Relaxation rate of a birth–death process with mate-limited reproduction

A count n = 0, 1, 2, … rises by one at rate b(n) = (n + 1) + 0.5n²/(n + 2) (stimulated and spontaneous emission + mate-limited reproduction) and falls by one at rate d(n) = 3n + 6n/(n + 2) (decay + Michaelis–Menten removal). Bound the generator's gap Δ, with no cut-off on n.

Bounds are rounded outwards (lower ones down, upper ones up), and the constant B in Hardy's inequality is rounded up. Percentages come from the printed bounds.

For any observable f, the differences f(n+1) − f(n) decay under a tridiagonal matrix whose row n is −d(n), a(n) = b(n) + d(n+1), −b(n+1). Constants drop out, so its lowest level is Δ. A positive trial vector with successive ratios v(n) gives Chen's Barta-type bound Δ ≥ inf κ(n), κ = a(n) − d(n)/v(n−1) − b(n+1)v(n).
With v = 1, κ = (3n² + 15n + 46)/[2(n + 2)(n + 3)], and runs 23/6, 8/3, 2.2, 59/30, 11/6, 1.75, …. Its infimum is the limit n → ∞, so Δ ≥ 3/2.
With v = 5/4, κ = (9n³ + 138n² + 403n + 790)/[40(n + 2)(n + 3)], and runs 79/24, 67/24, 2.775, 2.90, 3.09, 3.29, …. Its least value is at n = 2, so Δ ≥ 111/40.

From π(n+1)/π(n) = b(n)/d(n+1), the equilibrium π runs 0.789, 0.158, 0.038, 0.011, 0.0032, …, with median 0. Hardy's inequality gives Δ ≥ 1/(4B), where B is the largest product of a tail's probability and the resistance Σ1/(πb) between it and the median. From the unrounded π, the largest is 0.211 × 1.27 for n ≥ 1. So Δ ≥ 1/(4 × 0.268) ≥ 0.932.

To force κ ≥ x, take p(n) = b(n+1)v(n) from the pivots p(n) = a(n) − x − b(n)d(n)/p(n−1). Long values of b, d and a are shown to five digits, but used unrounded:
n | b | d | a | p at x = 3.05, rounded down | at 3.06, up
0 | 1 | 0 | 6 | 2.95 | 2.94
1 | 13/6 | 5 | 67/6 | 4.444 | 4.422
2 | 3.5 | 9 | 16.1 | 5.961 | 5.917
3 | 4.9 | 12.6 | 20.9 | 7.492 | 7.406
4 | 19/3 | 16 | 538/21 | 9.043 | 8.877
5 | 109/14 | 135/7 | 212/7 | 10.63 | 10.32
6 | 9.25 | 22.5 | 419/12 | 12.28 | 11.69
7 | 193/18 | 77/3 | 3557/90 | 14.06 | 12.93
8 | 12.2 | 28.8 | 2426/55 | 16.06 | 13.88
9 | 301/22 | 351/11 | 1071/22 | 18.44 | 14.17
10 | 91/6 | 35 | 4153/78 | – | 12.73
11 | 433/26 | 495/13 | 57.797 | – | 4.924
12 | 127/7 | 288/7 | 2182/35 | – | −92.31
As p(9) ≥ (6/5)b(10), continue with v = 6/5. Then κ(10 + j) − 3.05 ≥ (4j³ + 123j² + 1151j + 3252)/[20(j + 12)(j + 13)] ≥ 0, so Δ ≥ 3.05. The pivot −92.31 shows that a finite block has a level at or below 3.06, so Δ ≤ 3.06.

The same two tests, with x optimized:
pivots kept | tail v | Δ ≥ | Δ ≤ | width over the best upper bound | seconds
3 | 9/7 | 2.957 | 3.77 | 27% | 0.04
6 | 7/6 | 3.045 | 3.19 | 4.7% | 0.04
9 | 10/9 | 3.05448 | 3.082 | 0.90% | 0.06
12 | 11/10 | 3.05513 | 3.0601 | 0.16% | 0.05
15 | 11/10 | 3.05532 | 3.05618 | 0.028% | 0.04
18 | 11/10 | 3.05538 | 3.05552 | 0.0046% | 0.05
21 | 21/20 | 3.05539 | 3.05542 | <0.001% | 0.05

So 3.05539 ≤ Δ ≤ 3.05542, a width of under 0.001% of the upper bound. Hardy reaches 31% of that bound, and v = 5/4 reaches 91%. The test function n has ⟨b⟩/Var n ≈ 1.35/0.426, about 1.04 times that bound (uncertified).